Contact forces on a line: energy bounds for ABCD with masses 1 : 1 : 1 : 3

Particles on a continuous line, at zero total momentum, have H = Σpᵢ²/2mᵢ − Σgᵢⱼ δ(xᵢ − xⱼ), with ħ = 1, masses m_A = 1, m_B = 1, m_C = 1 and m_D = 3, and couplings g_AB = 2, g_AC = 0, g_AD = 2, g_BC = 1, g_BD = 4 and g_CD = 2. Bound the bottom E of the spectrum of ABCD, and test its stability.

Bounds given as decimals are rounded outwards (lower ones down, upper ones up), and decimal values of ε down. Percentages come from the printed numbers.

Pairs. If the kinetic energy is shared out as Σaᵢⱼpᵢⱼ², with pᵢⱼ conjugate to xᵢ − xⱼ, each attractive pair contributes at least −g²/4a. With μ the reduced mass, the naive a = 1/(6μ) drops the pairs' overall motion, and Hall and Post's a = (mᵢ + mⱼ)/(2μΣm) does not. Their optimized version also mixes spectators' momenta into each pᵢⱼ (particles are numbered alphabetically). Percentages are gaps to the best upper bound, relative to its size.
The attractive pairs AB, AD, BC, BD and CD get a = (1/3, 2/9, 1/3, 2/9, 2/9) and E ≥ −3 − 9/2 − 3/4 − 18 − 9/2 = −123/4 (131%), or a = (1/3, 4/9, 1/3, 4/9, 4/9) and E ≥ −3 − 9/4 − 3/4 − 9 − 9/4 = −69/4 (29%). With p₁₂ = (p₁ − p₂)/2 − (4/23)p₃ − (17/92)p₄, p₁₄ = (p₁ − p₄)/2 − (25/76)p₂ − (13/38)p₃, p₂₃ = (p₂ − p₃)/2 + (11/42)p₁ + (16/63)p₄, p₂₄ = (p₂ − p₄)/2 − (4/21)p₁ − (5/21)p₃ and p₃₄ = (p₃ − p₄)/2 − (41/106)p₁ − (21/53)p₂, the shares can be a = (0.4253, 0.4042, 0.2526, 0.5921, 0.4719), rounded down, and E ≥ −14.69 (10%).

Orderings. Cut space into the orderings of the particles, and split each contact's g into shares y and y′ for the two orderings that meet there. In one ordering, give the particles numbers u that step up by y from left to right. Completing the squares |∂ᵢΨ + 2mᵢuᵢΨ|², with Σmu shifted to 0, absorbs those shares and leaves the energy ε = −2[Σmu² − (Σmu)²/Σm], so E ≥ min ε. One choice is y = g/2. Another is Barta's, 2mᵢuᵢ = −∂ᵢ ln ψ for ψ = exp(−Σκᵢⱼ|xᵢ − xⱼ|) with κ = μg, and then ε is ψ's local energy. Mirror images are counted together.
Here κ = 1 (AB), 0 (AC), 3/2 (AD), 1/2 (BC), 3 (BD) and 3/2 (CD).
ordering | ε for y = g/2 | 2mu from ψ | its ε
ABCD | −32/3 | −5/2, −5/2, −1, 6 | −51/4
ABDC | −68/3 | −5/2, −5/2, 3, 2 | −39/4
ACBD | −50/3 | −5/2, −2, −3/2, 6 | −49/4
ACDB | −12 | −5/2, −2, 0, 9/2 | −61/4
ADBC | −221/12 | −5/2, −3, 7/2, 2 | −51/4
ADCB | −31/4 | −5/2, −3, 1, 9/2 | −61/4
BACD | −20/3 | −9/2, −1/2, −1, 6 | −67/4
BADC | −32/3 | −9/2, −1/2, 3, 2 | −55/4
BCAD | −53/12 | −9/2, −1, −1/2, 6 | −67/4
BDAC | −12 | −9/2, 0, 5/2, 2 | −61/4
CABD | −68/3 | −2, −5/2, −3/2, 6 | −49/4
CBAD | −149/12 | −2, −7/2, −1/2, 6 | −57/4
Halving is limited by ABDC, where u = (0, 1, 3, 4) and E ≥ −2[44 − 14²/6] = −68/3 (70%). Barta's choice is limited by BACD, and gives E ≥ −67/4 (26%).

Best shares. Maximizing min ε, with y + y′ ≥ g at each contact, is a convex problem, whose solution is rounded here. The last column compares its multipliers with the orderings' probabilities in the best one-term trial state, each rounded so that they add up to 1.
ordering | y | ε | probability
ABCD | 0.271, 0.869, 1.328 | −13.40 | 0.054 / 0.056
ABDC | 0.243, 1.888, 0.672 | −13.39 | 0.132 / 0.152
ACBD | 0.271, 0.131, 1.921 | −13.39 | 0.064 / 0.065
ACDB | 0.194, 0.988, 2.079 | −13.39 | 0.096 / 0.090
ADBC | 0.929, 2.112, −0.469 | −13.39 | 0.137 / 0.144
ADCB | 0.832, 1.012, 1.469 | −13.39 | 0.079 / 0.074
BACD | 1.729, −0.186, 1.354 | −13.40 | 0.040 / 0.035
BADC | 1.757, 0.865, 0.646 | −13.40 | 0.097 / 0.096
BCAD | 1.542, 0.186, 1.168 | −13.39 | 0.037 / 0.033
BDAC | 2.126, 1.135, −0.194 | −13.39 | 0.118 / 0.111
CABD | −0.271, 0.467, 1.874 | −13.39 | 0.079 / 0.079
CBAD | −0.542, 1.533, 1.071 | −13.39 | 0.067 / 0.065
So E ≥ −13.40, and with six decimals in y, E ≥ −13.386 (0.36%, 0.09 s).

Upper bounds. The state exp(−Σ c × gap between neighbours) is continuous if each rate c depends only on the two groups that the gap separates, and an ordering then has weight Π1/c, as does its mirror image.
Barta's ψ has c = 5/2 (A|BCD), 9/2 (B|ACD), 2 (C|ABD), 6 (D|ABC), 5 (AB|CD), 9/2 (AC|BD) and 11/2 (AD|BC), and the weighted mean of its ε gives E ≤ −13.24. Rates (2.7, 4.3, 2.2, 6, 5.2, 4.5, 5.5) give −13.311, and a sum of six such terms gives −13.338 (6.3 s).

Result. The same method bounds the fragments, whose energies are the break-up thresholds. For the whole cluster, −13.386 ≤ E ≤ −13.338. The thresholds obey E(ABD) ≥ −10.468, E(BCD) ≥ −8.815, E(BD) + E(AC) ≥ −6.000 and E(ACD) ≥ −3.049, and the rest are no lower than the last, so ABCD is stable by at least 2.8.